Contact wells on a line

A particle on the line has H = −d²/dx² − Σgᵢδ(x − xᵢ) (ħ²/2m = 1), with g = (−2, 1/2, 3/2, 2) at the points 0, 1, 2, 3. Enclose the lowest energy E₀.

Bounds are rounded outwards (lower ones down, upper ones up). Gaps and percentages come from the rounded numbers as printed.

At fixed values v on the wells, the least ∫(ψ′² + κ²ψ²) is κv·Mv. A stretch of length L adds coth κL to M's diagonal at both ends and −1/sinh κL between them, and a half-line adds 1. So E₀ ≥ −κ² exactly when κM − diag g ≥ 0, and as no off-diagonal entry is positive it is enough that κ(Mv)ᵢ ≥ gᵢvᵢ for one positive v. Rational e^κ makes M rational.

κ = ln 4 gives (coth, 1/sinh) = (17/15, 8/15) for L = 1. With v = (1, 1, 1, 1),
  (8/5) ln 4 ≥ −2, as (Mv)₁ = 32/15 − 8/15 = 8/5
  (6/5) ln 4 ≥ 1/2, as (Mv)₂ = −8/15 + 34/15 − 8/15 = 6/5
  (6/5) ln 4 ≥ 3/2, as (Mv)₃ = −8/15 + 34/15 − 8/15 = 6/5
  (8/5) ln 4 ≥ 2, as (Mv)₄ = −8/15 + 32/15 = 8/5
so E₀ ≥ −ln²4 > −1.922.

κ = ln(10/3) gives (coth, 1/sinh) = (109/91, 60/91) for L = 1. With v = (1, 3, 7, 9),
  (20/91) ln(10/3) ≥ −2, as (Mv)₁ = 200/91 − 180/91 = 20/91
  (174/91) ln(10/3) ≥ 3/2, as (Mv)₂ = −60/91 + 654/91 − 60/13 = 174/91
  (62/7) ln(10/3) ≥ 21/2, as (Mv)₃ = −180/91 + 218/13 − 540/91 = 62/7
  (1380/91) ln(10/3) ≥ 18, as (Mv)₄ = −60/13 + 1800/91 = 1380/91
so E₀ ≥ −ln²(10/3) > −1.450.

κ = ln 3 gives (coth, 1/sinh) = (5/4, 3/4) for L = 1. Then v = (0, 1, 2, 2) has Mv = (−3/4, 1, 11/4, 3), and κv·Mv = (1 + 11/2 + 6) ln 3 < 1/2 + 6 + 8 = Σgv². So E₀ ≤ −ln²3 < −1.206.

So −1.450 ≤ E₀ ≤ −1.206, a gap of 18% of |E₀|. Numerically (uncertified) E₀ ≈ −1.3905. On the same scale the lower bounds −1.922 and −1.450 miss it by 38% and 4.3%, and the upper by 13%.